Bounds on the strength of the ¹A₁ → ¹B₂ line of divinylborane

Divinylborane, C₄H₇B, is the planar all-trans zigzag CH₂–CH–BH–CH–CH₂, numbered 1 to 5 in that order. Its chain bonds lie in the yz plane at ±30° to +y, with the even atoms towards +z, and all its angles are 120°. Its bonds, and their symmetric copies, are C1–C2 = 1.35, C2–B3 = 1.55, C–H = 1.09 and B–H = 1.19 Å. Ĥ is the Coulomb Hamiltonian of 4 π electrons (32 more are frozen) in 5 orbitals: π₁² π₂² of Hartree–Fock (RHF) in cc-pVDZ, and the 3 virtual π combinations closest to the STO-3G space. Its rounded integrals define a finite-basis problem, not the continuum one. Energies are in mEh, with totals counted from E(RHF) = −180.202 Eh. The Fock levels are π₁ −396 (25% each on C2 and C4), π₂ −359, π₃ 155 (48% on B3), π₄ 296 (26% each on C2 and C4) and π₅ 423 (41% on B3). Percentages are uncertified weights of orbitals on atoms and, below, of vectors in excitations i → a of the RHF determinant (only the largest are listed). The active orbitals are then relaxed to minimize the mean energy of the two states below (CASSCF), and keep their names.

ψ₀ is the lowest of 28 ¹A₁ states and ψ₁ the lowest of 22 ¹B₂ states (in C₂v), ω above it. Bound T = |⟨ψ₁|Σy|ψ₀⟩|, with the sum over electrons, in bohr, and this component's oscillator strength f = ⅔ωT² (ω in Eh), given sharp floors under the next level of each symmetry. The trial pairs φ₀, φ₁ start from the determinant with RHF's occupations and its best combination of single excitations (rank 0/1), and are improved by the Ritz method in their Krylov spaces. Bounds are rounded outwards. Widths are taken from the printed bounds; other table entries, intermediate steps and diagnostics use unrounded values.

As an exception, the bounds on f come from the printed ones on T and ω. The sines s₀ and s₁ and the margin e are rounded up, and the percentage after “at least” down.

ψ₁ is 88% π₂ → π₃. The second levels, rounded down and proved by untimed Cholesky factorizations, are β = 210 for ¹A₁ (42% π₁ → π₃) and 374 for ¹B₂ (58% π₁ → π₄). Filling the highest eigenvalues of y in these orbitals, 4.81 and 2.57, with 4 electrons gives ‖Σy‖ ≤ 14.8.

A trial state with mean energy E and spread σ is within an angle tan θ ≤ σ/(β − E) of its target; call the resulting sines s₀ and s₁. Let t = |⟨φ₁|Σy|φ₀⟩|, and let Δ_j = √(‖Σy φ_j‖² − t²) be the size of whatever else the operator makes of φ_j. Splitting each ψ along and across its φ, Cauchy–Schwarz puts T within e = s₁Δ₀ + s₀Δ₁ + s₀s₁‖Σy‖ of t cos θ₀ cos θ₁.

At Krylov 4, tan θ₀ ≤ 10.26/(210 + 52.96) and tan θ₁ ≤ 13.23/(374 − 207.85), so s₀ = 0.0390 and s₁ = 0.0794. There t = 2.233, Δ₀ = 0.790 (73% π₁ → π₄ and 19% π₂ → π₅) and Δ₁ = 4.15 (44% π₁ → π₃ and 17% π₂ → π₄). So e = 0.0794×0.790 + 0.0390×4.15 + 0.0390×0.0794×14.8 ≈ 0.271, and T lies between 0.9961×2.233 − e and 2.233 + e, in [1.95, 2.51]. Temple's corrections σ²/(β − E) are 0.400 and 1.05, which put ω in [259.7, 261.3] about E₁ − E₀ = 260.81.
trial pair | dimensions | ms | t | Δ₀ | Δ₁ | s₀ | s₁ | T | ω | f
rank 0/1 | 1/3 | 0.1 | 2.638 | 1.06 | 4.81 | 0.665 | 0.809 | [0, 15] | [27, 418] | [0, 63]
Krylov 2 | 2/2 | <0.1 | 2.412 | 0.800 | 4.38 | 0.242 | 0.348 | [0, 5.0] | [239, 278] | [0, 4.7]
Krylov 4 | 4/4 | 0.2 | 2.233 | 0.790 | 4.15 | 0.0390 | 0.0794 | [1.95, 2.51] | [259.7, 261.3] | [0.65, 1.10]
Krylov 6 | 6/6 | 0.3 | 2.181 | 0.863 | 4.16 | 0.00672 | 0.0358 | [2.11, 2.25] | [260.25, 260.49] | [0.77, 0.88]
Krylov 8 | 8/8 | 0.5 | 2.169 | 0.885 | 4.18 | 0.00134 | 0.00617 | [2.158, 2.181] | [260.412, 260.420] | [0.808, 0.826]

At Krylov 8, 50% of e comes from the lower state's angle alone; the upper state is 167 below its β, and the lower one 263. T's interval, of first order in the errors, is 1.1% of its middle wide, while ω's, of second order, is 0.0031%. This space has no diffuse or outer correlating orbitals, so the real line can lie far from the model's. The starting pair gives f = 1.17, at least 41% too high.

Varying C1–C2, with new orbitals, Krylov 8 gives:
C1–C2 | upper state | s₀ | s₁ | T | ω
1.20 Å | 92% π₂ → π₃ | 0.000736 | 0.00331 | [1.955, 1.969] | [293.438, 293.441]
1.35 Å | 88% π₂ → π₃ | 0.00134 | 0.00617 | [2.158, 2.181] | [260.412, 260.420]
1.50 Å | 84% π₂ → π₃ | 0.00284 | 0.0148 | [2.264, 2.315] | [234.954, 234.983]
1.60 Å | 80% π₂ → π₃ | 0.00559 | 0.0254 | [2.267, 2.365] | [220.696, 220.765]

So T rises at each step up to 1.50 Å. The energy ω falls at each step from 1.20 Å to 1.60 Å.